Critical couplings of the finite-range well r³(1 − r³), from Birman–Schwinger traces

In the continuum in three dimensions, H = −∇² − g v(r) (ħ = 1, mass ½), with v(r) = r³(1 − r³) for r < 1 and v = 0 beyond. Bound states with ℓ = 0 appear at couplings g₁ < g₂ < …. Bound the first two from the sums Tₙ = Σⱼ gⱼ⁻ⁿ, then repeat for ℓ = 1 and for ℓ = 2.

Bounds are rounded outwards (lower ones down, upper ones up). Percentages come from the printed numbers.

At zero energy the radial function is f, with f″ + 2f′/r = −g v f and f(0) = 1. It joins 1/r at r = 1 when the Jost function D(g) = f(1) + f′(1) vanishes. In f = Σ(−g)ⁿfₙ, with f₀ = 1, the step from v fₙ to fₙ₊₁ turns r^p into r^(p+2)/((p + 2)(p + 3)). With D = Σ(−g)ⁿdₙ, so that dₙ₊₁ = ∫₀¹ r v fₙ dr:

v f₀ = r³ − r⁶
f₁ = r⁵/30 − r⁸/72
d₁ = 1/5 − 1/8 = 3/40 = 0.075
v f₁ = r⁸/30 − 17r¹¹/360 + r¹⁴/72
f₂ = r¹⁰/3300 − 17r¹³/65520 + r¹⁶/19584
d₂ = 1/300 − 17/4680 + 1/1152 = 71/124800 ≈ 0.0005689103
d₃ ≈ 1.611716×10⁻⁶, d₄ ≈ 2.382578×10⁻⁹

Decimals are shown rounded, and later steps use unrounded values. D is the determinant Π(1 − g/gⱼ) of a positive kernel, so T₁ = d₁, T₂ = d₁T₁ − 2d₂, and so on by Newton's identities:

T₂ = 9/1600 − 71/62400 = 7/1560 ≈ 0.004487179
T₃ = 7/20800 − 71/1664000 + 1990511/411675264000 = 739/2474010 ≈ 0.0002987053
T₄ ≈ 0.00002240290 − 2.552802×10⁻⁶ + 1.208787×10⁻⁷ − 9.530311×10⁻⁹ ≈ 0.00001996145

Positivity means Tₙ^(−1/n) < g₁ < Tₙ₋₁/Tₙ. By Bonferroni's inequalities, the first zero of D cut off at order n is a lower bound for odd n and an upper one for even n. A validated node count gives 14.9607558 < g₁ < 14.9607559, and brackets give each printed bound's relative error, from the middle of that interval.

n | Tₙ^(−1/n) | Tₙ₋₁/Tₙ | zero at order n
1 | 13.3 (11%) | none | 13.3 (11%)
2 | 14.928 (0.22%) | 16.8 (12%) | 15.052 (0.61%)
3 | 14.9595 (0.0084%) | 15.023 (0.42%) | 14.9587 (0.014%)
4 | 14.960702 (0.00036%) | 14.9642 (0.023%) | 14.960784 (0.00019%)

Four traces also define a 2×2 Ritz problem, (T₁ − gT₂)(T₃ − gT₄) = (T₂ − gT₃)², or g² − 453.4516g + 6560.708 = 0. Its roots G₁ ≈ 14.9621 and G₂ ≈ 438.49 give g₁ ≤ 14.9621, 2.6 times closer than T₃/T₄, and g₂ ≤ 439. Taking G₂⁻⁴ ≈ 2.70×10⁻¹¹ out of T₄ raises that trace's bound from 14.960702 to g₁ ≥ 14.960707, which removes 9.3% of its error. Taking G₁⁻² ≈ 0.0044670 out of T₂ gives g₂ ≥ 222, which is 9.3% below the node count's g₂ ≈ 244.71.

For ℓ = 1, the divisor is (p + 2)(p + 5) and D = f(1) + f′(1)/3:
v f₀ = r³ − r⁶
f₁ = r⁵/40 − r⁸/88
d₁ = 1/15 − 1/24 = 1/40 = 0.025
v f₁ = r⁸/40 − 2r¹¹/55 + r¹⁴/88
f₂ = r¹⁰/5200 − r¹³/5720 + r¹⁶/26752
d₂ = 1/1200 − 2/2145 + 1/4224 = 63/457600 ≈ 0.0001376748
v f₂ = r¹³/5200 − 21r¹⁶/57200 + 369r¹⁹/1738880 − r²²/26752
f₃ = r¹⁵/1404000 − r¹⁸/1029600 + 41r²¹/97377280 − r²⁴/17335296
d₃ = 1/234000 − 7/1029600 + 41/12172160 − 1/1926144 = 7097/21909888000 ≈ 3.239177×10⁻⁷
d₄ ≈ 4.204564×10⁻¹⁰
T₂ = 1/1600 − 63/228800 = 1/2860 ≈ 0.0003496503
T₃ = 1/114400 − 63/18304000 + 7097/7303296000 = 229/36516480 ≈ 6.271141×10⁻⁶
T₄ ≈ 1.567785×10⁻⁷ − 4.813805×10⁻⁸ + 8.097942×10⁻⁹ − 1.681826×10⁻⁹ ≈ 1.150566×10⁻⁷
Then g² − 757.6829g + 38258.44 = 0, so 54.2970 ≤ g₁ ≤ 54.400 and, from T₂, 291 ≤ g₂ ≤ 704.

For ℓ = 2, the divisor is (p + 2)(p + 7) and D = f(1) + f′(1)/5:
v f₀ = r³ − r⁶
f₁ = r⁵/50 − r⁸/104
d₁ = 1/25 − 1/40 = 3/200 = 0.015
v f₁ = r⁸/50 − 77r¹¹/2600 + r¹⁴/104
f₂ = r¹⁰/7500 − 77r¹³/608400 + r¹⁶/34944
d₂ = 1/2500 − 77/169000 + 1/8320 = 873/13520000 ≈ 0.00006457101
d₃ ≈ 1.294732×10⁻⁷, d₄ ≈ 1.494231×10⁻¹⁰
T₂ = 9/40000 − 873/6760000 = 81/845000 ≈ 0.00009585799
T₃ = 243/169000000 − 2619/2704000000 + 1389529/3577392000000 = 461/537468750 ≈ 8.577243×10⁻⁷
T₄ ≈ 1.28658643×10⁻⁸ − 6.1896467×10⁻⁹ + 1.9420978×10⁻⁹ − 5.976926×10⁻¹⁰ ≈ 8.020623×10⁻⁹
Then g² − 1149.015g + 110924.0 = 0, so 105.671 ≤ g₁ ≤ 106.39 and, from T₂, 364 ≤ g₂ ≤ 1043.

In these two cases node counts give g₁ ≈ 54.3055 and 105.754, and g₂ ≈ 340.66 and 447.77, so g₂/g₁ goes from 16.4 to 6.27 and 4.23. Bargmann's 1/T₁ now falls short of g₁ by 26% and 37%, and T₂^(−1/2) by 1.5% and 3.4%. Since 106.39 < 222, the first ℓ = 2 level binds before the second ℓ = 0 level.